Ten spin-polarized electrons in a two-dimensional parabolic dot

N = 10 spin-polarized electrons have H = Σ½(pᵢ² + rᵢ²) + ΣV(rᵢⱼ) on ℝ², in oscillator units, with V = 0.5/r for each of 45 pair distances r. The ratio of the oscillator length to the effective Bohr radius is thus 0.5. E is the ground-state energy.

Bounds are rounded outwards (lower ones down, upper ones up), and the constants in the tangent and Onsager bounds in the safe direction. Gaps come from the printed numbers.

Filling shells gives 1 × 1 + 2 × 2 + 3 × 3 + 4 × 4 = 30 for V = 0, of which 29 is internal. Keeping fractions x of the internal kinetic energy and y of the trap leaves 29√(xy).

Tangent: convexity in r² gives 1/r ≥ 3/(2 × 2.75) − r²/(2 × 2.75³). Over 45 pairs that uses 10 × 0.5/2.75³ ≤ 0.24043 of the trap, so E ≥ 1 + 29√0.75957 + 33.75/2.75, at least 38.54.

Pairs: give them 0.02 of the kinetic energy and 0.27 of the trap, as 0.04p²/10 + 0.27r²/20 + 0.5/r each. Its levels are certified to be at least 0.2967 in odd states. So E ≥ 1 + 29√(0.98 × 0.73) + 45 × 0.2967 ≥ 38.88. Giving them everything, as Hall and Post do, yields 31.58.

Onsager: centre a countercharge 10 on the centre of mass, ρ = 0, with surface density ∝ √(3.7² − ρ²). In the plane its potential is at least 7.5π(1 − ρ²/27.38)/3.7, and its self-energy is 30π/3.7. Spreading each electron on a sphere of radius 3.7/√30 costs at most √30/3.7. As field energy is positive, ΣV + 0.23259 × ½Σρᵢ² ≥ 0.5 × (38.208 − 14.804) up to rounding, so E ≥ 1 + 29√0.76741 + 11.702, at least 38.10.

From above, take the closed-shell determinant at internal frequency Ω. By relative quanta q, with 1/r in units of √(πΩ/2):
q | pairs | ⟨1/r⟩ | product
1 | 185/8 | 1/2 | 11.563
3 | 65/4 | 3/8 | 6.094
5 | 45/8 | 5/16 | 1.758
The sum is 19.415, so the energy is 1 + 14.5(Ω + 1/Ω) + 12.167√Ω, and Ω = 0.83 gives E ≤ 41.59.

Relative to the shift 41.59 − 30, the gaps are 26% for the tangent, 23% for pairs and 30% for Onsager, so 38.88 ≤ E ≤ 41.59.

For other N:
N | free | tangent point | tangent bound | radius | Onsager | Ω | upper
5 | 11 | 2.35 | 13.17 | 3.45 | 12.57 | 0.87 | 13.84
9 | 26 | 2.65 | 32.95 | 3.65 | 32.38 | 0.84 | 35.40
11 | 35 | 2.8 | 45.16 | 3.75 | 44.91 | 0.82 | 48.91
20 | 85 | 3.25 | 115.56 | 4.2 | 119.24 | 0.79 | 128.22